Limits on short-range order in an alloy on the rectangular lattice

The infinite rectangular lattice consists of the integer points (x, y), with metric R² = x² + 2y². A fraction θ of the sites hold solute atoms (n = 1), and the rest host atoms (n = 0). Each symmetry class of pairs has a mean P = ⟨nᵢnⱼ⟩ and a Warren–Cowley parameter α = (P − θ²)/(θ − θ²).

class | R² | example | pairs per site
1 | 1 | (0,0) to (1,0) | 1
2 | 2 | (0,0) to (0,1) | 1
4 | 4 | (0,0) to (2,0) | 1
5 | 6 | (0,0) to (2,1) | 2

Bound α₅ from both sides, over all arrangements with (θ, α₁, α₂, α₄) = (1/5, −0.25, −0.25, −0.25), (1/6, −0.05, 0.8, 0.25), (1/4, −0.3, 0.6, 0.05), (1/2, −0.3, −0.05, −0.15), (1/4, −0.2, 0.1, 0.6), (1/3, 0.15, −0.5, 0.75), (1/2, −0.35, −0.5, −0.3), (2/5, 0.25, −0.05, −0.5) or (1/3, −0.35, −0.15, −0.5).

An inequality that holds in every state of a small cluster can be averaged over all the cluster's symmetry images. That makes it a linear constraint on the moments (θ, P₁, P₂, P₄, P₅) in any configuration, periodic or not. Below, a, b, c, … are the values on a cluster's sites, in order, and brackets give the classes of their pairs. Coexisting domains of periodic structures attain any weighted mean of their moments.

For (1/5, −0.25, −0.25, −0.25), P = (1 + 4α)/25.
Trivially P₁ ≥ 0, so α₁ ≥ −1/4. Let I be the pure host, with moments (0, 0, 0, 0, 0). Let II be solute atoms only where x ≡ 0 mod 3 (3-site cell), with moments (1/3, 0, 1/3, 0, 0). The mixture (2/5) I + (3/5) II attains it.
On the pair a (0,0), b (1,0) [in class 1], L₁ = ⟨b(1−a)⟩ = θ − P₁ ≥ 0.
P₁ = θ − L₁ ≤ 1/5, so α₁ ≤ 1. Let III be the pure solute, with moments (1, 1, 1, 1, 1). The mixture (4/5) I + (1/5) III attains it.

Now fix α₁ = −0.25, so that P₁ = 0.
Trivially P₂ ≥ 0, so α₂ ≥ −1/4. Let IV be solute atoms only where 5x + 3y ≡ 0, 1, 2, 8, 9 mod 15 (15-site cell), with moments (1/3, 0, 0, 0, 1/6). The mixture (2/5) I + (3/5) IV attains it.
On (0,0), (0,1) [in class 2], L₂ = ⟨b(1−a)⟩ = θ − P₂ ≥ 0.
P₂ = θ − L₂ ≤ 1/5, so α₂ ≤ 1. Let V be solute atoms only where x ≡ 0 mod 2 (2-site cell), with moments (1/2, 0, 1/2, 1/2, 1/2). The mixture (3/5) I + (2/5) V attains it.

Now fix α₂ = −0.25, so that P₁ = 0 and P₂ = 0.
Trivially P₄ ≥ 0, so α₄ ≥ −1/4. The mixture (2/5) I + (3/5) IV attains it.
On (0,0), (2,0) [in class 4], L₃ = ⟨b(1−a)⟩ = θ − P₄ ≥ 0.
P₄ = θ − L₃ ≤ 1/5, so α₄ ≤ 1. Let VI be solute atoms only where x + y ≡ 0 mod 2 (2-site cell), with moments (1/2, 0, 0, 1/2, 0). The mixture (3/5) I + (2/5) VI attains it.

Now fix α₄ = −0.25, so that P₁ = 0, P₂ = 0 and P₄ = 0.
Trivially P₅ ≥ 0, so α₅ ≥ −1/4. Let VII be solute atoms only where x − y ≡ 0 mod 4 (4-site cell), with moments (1/4, 0, 0, 0, 0). The mixture (1/5) I + (4/5) VII attains it.
On (0,0), (2,1) [in class 5], L₄ = ⟨b(1−a)⟩ = θ − P₅ ≥ 0.
P₅ = θ − L₄ ≤ 1/5, so α₅ ≤ 1. Let VIII be solute atoms only where x + 2y ≡ 0 mod 4 (4-site cell), with moments (1/4, 0, 0, 0, 1/4). The mixture (1/5) I + (4/5) VIII attains it. These bounds on α₅ span 100% of a lone pair's range, −1/4 to 1.

For (1/6, −0.05, 0.8, 0.25), P = (1 + 5α)/36, so P₁ = 1/48, P₂ = 5/36 and P₄ = 1/16.
On the right triangle a (0,0), b (2,0), c (0,1) [ac in class 2; ab in 4; bc in 5], the integer N = b+c−a has ⟨N⟩ = θ and ⟨N²⟩ = 3θ − 2P₂ − 2P₄ + 2P₅, so N(N−1) ≥ 0 gives L₅ = θ − P₂ − P₄ + P₅ ≥ 0.
P₅ = P₂ + P₄ + L₅ − θ ≥ 5/144, so α₅ ≥ 1/20. Let IX be solute atoms only where x ≡ 0, 1 mod 4 (4-site cell), with moments (1/2, 1/4, 1/2, 0, 0). The mixture (29/48) I + (3/16) II + (1/18) VI + (5/72) V + (1/12) IX attains it.
On the sites of L₅, (a+b−c)(a+b−c−1) ≥ 0 gives L₆ = θ − P₂ + P₄ − P₅ ≥ 0.
P₅ = θ − P₂ + P₄ − L₆ ≤ 13/144, so α₅ ≤ 9/20. Let X be solute atoms only where x + 2y ≡ 0, 1 mod 4 (4-site cell), with moments (1/2, 1/4, 0, 0, 1/2). The mixture (29/48) I + (3/16) II + (1/8) V + (1/18) X + (1/36) IX attains it. These bounds on α₅ span 33% of a lone pair's range, −1/5 to 1. They rule out α₅ = 0.

For (1/4, −0.3, 0.6, 0.05), P = (1 + 3α)/16, so P₁ = 1/160, P₂ = 7/40 and P₄ = 23/320.
Trivially P₅ ≥ 0, so α₅ ≥ −1/3. Let XI be solute atoms only at (0,0), (1,2), with periods (2,2), (2,−2) (8-site cell), with moments (1/4, 1/8, 0, 0, 0). Let XII be solute atoms only where y ≡ 0 mod 2 (2-site cell), with moments (1/2, 1/2, 0, 1/2, 0). The mixture (51/160) I + (1/80) XI + (21/40) II + (43/320) VI + (3/320) XII attains it.
P₅ = θ − P₂ + P₄ − L₆ ≤ 47/320, so α₅ ≤ 9/20. The mixture (87/320) I + (1/4) VIII + (99/320) II + (23/160) V + (1/40) X attains it. These bounds on α₅ span 59% of a lone pair's range, −1/3 to 1.

For (1/2, −0.3, −0.05, −0.15), P = (1 + α)/4, so P₁ = 7/40, P₂ = 19/80 and P₄ = 17/80.
On the sites of L₅, (a+b+c−1)(a+b+c−2) ≥ 0 gives L₇ = 1 − 3θ + P₂ + P₄ + P₅ ≥ 0.
P₅ = 3θ + L₇ − 1 − P₂ − P₄ ≥ 1/20, so α₅ ≥ −4/5. The mixture (29/80) VI + (1/10) X + (19/40) IX + (1/16) XII attains it.
P₅ = θ − P₂ + P₄ − L₆ ≤ 19/40, so α₅ ≤ 9/10. The mixture (1/32) I + (29/80) V + (21/40) X + (1/20) IX + (1/32) III attains it. These bounds on α₅ span 85% of a lone pair's range, −1 to 1.

For (1/4, −0.2, 0.1, 0.6), P = (1 + 3α)/16, so P₁ = 1/40, P₂ = 13/160 and P₄ = 7/40.
P₅ = P₂ + P₄ + L₅ − θ ≥ 1/160, so α₅ ≥ −3/10. The mixture (17/40) I + (9/40) II + (23/80) VI + (1/80) V + (1/20) XII attains it.
On the sites of L₅, (a−b+c)(a−b+c−1) ≥ 0 gives L₈ = θ + P₂ − P₄ − P₅ ≥ 0.
P₅ = θ + P₂ − P₄ − L₈ ≤ 5/32, so α₅ ≤ 1/2. The mixture (9/20) I + (1/10) VIII + (3/16) VI + (13/80) V + (1/10) X attains it. These bounds on α₅ span 60% of a lone pair's range, −1/3 to 1.

For (1/3, 0.15, −0.5, 0.75), P = (1 + 2α)/9, so P₁ = 13/90, P₂ = 0 and P₄ = 5/18.
Trivially P₅ ≥ 0, so α₅ ≥ −1/2. The mixture (2/9) I + (2/9) XI + (29/90) VI + (7/30) XII attains it.
P₅ = θ + P₂ − P₄ − L₈ ≤ 1/18, so α₅ ≤ −1/4. The mixture (1/3) I + (29/90) VI + (1/9) X + (7/30) XII attains it. These bounds on α₅ span 17% of a lone pair's range, −1/2 to 1. They rule out α₅ = 0.

For (1/2, −0.35, −0.5, −0.3), P = (1 + α)/4, so P₁ = 13/80, P₂ = 1/8 and P₄ = 7/40.
P₅ = 3θ + L₇ − 1 − P₂ − P₄ ≥ 1/5, so α₅ ≥ −1/5. The mixture (7/20) VI + (2/5) X + (1/4) IX attains it.
P₅ = θ + P₂ − P₄ − L₈ ≤ 9/20, so α₅ ≤ 4/5. The mixture (1/10) VI + (1/4) V + (13/20) X attains it. These bounds on α₅ span 50% of a lone pair's range, −1 to 1.

For (2/5, 0.25, −0.05, −0.5), P = (4 + 6α)/25, so P₁ = 11/50, P₂ = 37/250 and P₄ = 1/25.
On the rectangle a (0,0), b (2,0), c (0,1), d (2,1) [ac, bd in 2; ab, cd in 4; ad, bc in 5], N = a+b+c+d has ⟨N⟩ = 4θ and ⟨N²⟩ = 4θ + 4P₂ + 4P₄ + 4P₅, so (N−1)(N−2) ≥ 0 gives L₉ = 1 − 4θ + 2P₂ + 2P₄ + 2P₅ ≥ 0.
P₅ = (4θ + L₉ − 1 − 2P₂ − 2P₄)/2 ≥ 14/125, so α₅ ≥ −1/5. The mixture (2/5) XI + (28/125) X + (37/125) IX + (2/25) XII attains it.
P₅ = θ − P₂ + P₄ − L₆ ≤ 73/250, so α₅ ≤ 11/20. The mixture (6/25) I + (63/125) X + (27/125) IX + (1/25) III attains it. These bounds on α₅ span 45% of a lone pair's range, −2/3 to 1.

For (1/3, −0.35, −0.15, −0.5), P = (1 + 2α)/9, so P₁ = 1/30, P₂ = 7/90 and P₄ = 0.
On a (−3,0), b (−2,0), c (−1,0), d (0,0), e (1,0), f (2,0), g (3,0), k (4,0), l (5,0), m (−3,1), o (−2,1), p (−1,1), r (0,1), s (1,1), t (2,1), u (3,1), v (4,1), w (5,1), add these lines, whose means follow the arrows:
  −(a + b + k + l + m + o + v + w) − 2(c + d + e + f + g + p + r + s + t + u) → −28θ
  ab + bc + cd + de + ef + fg + gk + kl + mo + op + pr + rs + st + tu + uv + vw → 16P₁
  am + cp + dr + es + ft + gu + lw → 7P₂
  ac + bd + ce + df + eg + fk + gl + mp + or + ps + rt + su + tv + uw → 14P₄
  ap + br + cm + cs + do + dt + ep + eu + fr + fv + gs + gw + kt + lu → 14P₅
Over 2¹⁸ states the least sum is −7, so L₁₀ = 7 − 28θ + 16P₁ + 7P₂ + 14P₄ + 14P₅ ≥ 0.
P₅ = (28θ + L₁₀ − 7 − 16P₁ − 7P₂ − 14P₄)/14 ≥ 113/1260, so α₅ ≥ −27/280. The mixture (4/15) VII + (17/30) IV + (1/30) II + (2/15) IX only reaches −3/40.
On a (0,0), b (1,0), c (2,0), d (0,1), e (1,1), f (2,1), add:
  −2(b + e) → −4θ
  2(ab + bc + de + ef) → 8P₁
  2be − 2(ad + cf) → −2P₂
  3(ac + df) → 6P₄
  −2(af + cd) → −4P₅
Over 2⁶ states the least sum is −2, so L₁₁ = 1 − 2θ + 4P₁ − P₂ + 3P₄ − 2P₅ ≥ 0.
P₅ = (1 − 2θ + 4P₁ − P₂ + 3P₄ − L₁₁)/2 ≤ 7/36, so α₅ ≤ 3/8. The mixture (4/15) VIII + (11/30) IV + (7/30) II + (2/15) X attains it. These bounds on α₅ span 31% of a lone pair's range, −1/2 to 1.

The searches whose results were kept took 0.9 s.